Consistent marginals for the spin-(1, 1, ½) XXZ period-three chain

Each cell n ∈ ℤ has spins aₙ, bₙ and cₙ of lengths 1, 1 and ½ (ħ = 1), and

H = Σₙ [aˣₙbˣₙ + aʸₙbʸₙ + 0.5 aᶻₙbᶻₙ + 1.5 (bˣₙcˣₙ + bʸₙcʸₙ) + 0.75 bᶻₙcᶻₙ − 0.25 (cˣₙaˣₙ₊₁ + cʸₙaʸₙ₊₁) − 0.125 cᶻₙaᶻₙ₊₁].

Bound the ground-state energy per cell, e, by requiring a cluster's density matrix to look translation invariant.

Gaps and percentages come from the printed, rounded numbers, unless stated otherwise.

On the consecutive sites a₁, b₁, c₁, a₂, b₂, c₂, a₃ (written a₁…a₃), sharing each term equally among its copies gives

K = (1/2) (aˣ₁bˣ₁ + aʸ₁bʸ₁ + aˣ₂bˣ₂ + aʸ₂bʸ₂) + (1/4) (aᶻ₁bᶻ₁ + aᶻ₂bᶻ₂) + (3/4) (bˣ₁cˣ₁ + bʸ₁cʸ₁ + bˣ₂cˣ₂ + bʸ₂cʸ₂) + (3/8) (bᶻ₁cᶻ₁ + bᶻ₂cᶻ₂) − (1/8) (cˣ₁aˣ₂ + cʸ₁aʸ₂ + cˣ₂aˣ₃ + cʸ₂aʸ₃) − (1/16) (cᶻ₁aᶻ₂ + cᶻ₂aᶻ₃),

whose translates add up to H. The lowest sectors of K begin at −2.58866 for total Sᶻ = 0 (192 states), −2.579 for ±1 (171) and −2.537 for ±2 (120). So e ≥ −2.58866 (bounds are verified and rounded outwards). Averaged over translations, the true state has the same reduced density matrix (marginal) on a₁…a₂ and a₂…a₃, and minimizing ⟨K⟩ under that condition raises the bound to −2.58167. To see what matters, each row below requires one more operator to have the same mean on all its copies in the cluster. Each was picked for its gain and simplicity, from up to 13 tried at that step.

operator | copies' means in the previous optimal density matrix | e ≥ | part of the full gain so far | lost if only this row is dropped (from unrounded values)
(aᶻₙ)² | 0.55, 0.54, 0.29 | −2.58402 | 66% | 21%
bˣₙaˣₙ₊₁ + bʸₙaʸₙ₊₁ | −0.50, −0.65 | −2.58296 | 82% | 1%
aᶻₙbᶻₙcᶻₙaᶻₙ₊₁ | 0.046, 0.030 | −2.58270 | 85% | 6%
bᶻₙaᶻₙ₊₁ | −0.001, 0.011 | −2.58258 | 87% | 1%
aˣₙbˣₙ + aʸₙbʸₙ | −1.186, −1.177 | −2.58248 | 88% | 2%
cˣₙaˣₙ₊₁ + cʸₙaʸₙ₊₁ | 0.319, 0.325 | −2.58243 | 89% | 1%
aᶻₙbᶻₙ | −0.372, −0.368 | −2.58239 | 90% | 0.5%

The multipliers of these conditions add terms that cancel between translates. Rounded, they give the certificate

K′ = 0.465 (aˣ₁bˣ₁ + aʸ₁bʸ₁) + 0.535 (aˣ₂bˣ₂ + aʸ₂bʸ₂) + 0.23 aᶻ₁bᶻ₁ + 0.27 aᶻ₂bᶻ₂ + 0.75 (bˣ₁cˣ₁ + bʸ₁cʸ₁) + 0.75 (bˣ₂cˣ₂ + bʸ₂cʸ₂) + 0.375 bᶻ₁cᶻ₁ + 0.375 bᶻ₂cᶻ₂ − 0.155 (cˣ₁aˣ₂ + cʸ₁aʸ₂) − 0.095 (cˣ₂aˣ₃ + cʸ₂aʸ₃) − 0.0625 cᶻ₁aᶻ₂ − 0.0625 cᶻ₂aᶻ₃ + 0.01 (aᶻ₂)² − 0.01 (aᶻ₃)² + 0.015 (bˣ₁aˣ₂ + bʸ₁aʸ₂) − 0.015 (bˣ₂aˣ₃ + bʸ₂aʸ₃) + 0.06 aᶻ₁bᶻ₁cᶻ₁aᶻ₂ − 0.06 aᶻ₂bᶻ₂cᶻ₂aᶻ₃ − 0.015 bᶻ₁aᶻ₂ + 0.015 bᶻ₂aᶻ₃.

The lowest sectors of K′ begin at −2.582234 for total Sᶻ = 0, −2.582712 for ±1 and −2.540 for ±2. So e ≥ −2.58272. The last row's −2.58239 uses the multipliers before rounding, and the full −2.58167 uses all the conditions, in separate certificates.

Matrix-product states of bond dimension χ give e ≤ −2.525 (χ = 2), −2.568 (χ = 4), −2.5721 (χ = 8), −2.5724 (χ = 16) and −2.5725 (χ = 32). The best product state found has −1.8750, so the correlation energy is about 0.6975. The table's three lower bounds impose no condition, equal means for the terms of H, and equal marginals. The gap from the third to −2.5725 is given relative to the correlation energy.

best cluster tried of each length | states | no condition | terms of H | marginals | gap | time
a₁…a₂ | 54 | −2.603 | −2.603 | −2.601 | 4.1% | 0.08 s
a₁…b₂ | 162 | −2.726 | −2.596 | −2.595 | 3.2% | 0.2 s
b₁…a₃ | 324 | −2.680 | −2.597 | −2.595 | 3.2% | 0.3 s
a₁…a₃ | 972 | −2.58866 | −2.586 | −2.58167 | 1.3% | 3 s

Hence −2.58167 ≤ e ≤ −2.5725. The lower bound comes from the marginals on a₁…a₃, by a separate certificate that is not printed. On a₁…a₃, operators outside H close 32% of the gap left at −2.586.

uncertified mean (a selection) | optimum on 7 spins | trial state
aˣₙbˣₙ + aʸₙbʸₙ | −1.182 | −1.175
aᶻₙbᶻₙ | −0.369 | −0.370
bˣₙcˣₙ + bʸₙcʸₙ | −0.646 | −0.648
bᶻₙcᶻₙ | −0.228 | −0.231
cˣₙaˣₙ₊₁ + cʸₙaʸₙ₊₁ | 0.319 | 0.278
cᶻₙaᶻₙ₊₁ | −0.034 | −0.021
(aᶻₙ)² | 0.538 | 0.543
bˣₙaˣₙ₊₁ + bʸₙaʸₙ₊₁ | −0.556 | −0.484

The optimum has entropy 1.39 bits on a₁…a₃ but 1.90 on a₁…a₂, a drop that no translation-invariant state can have.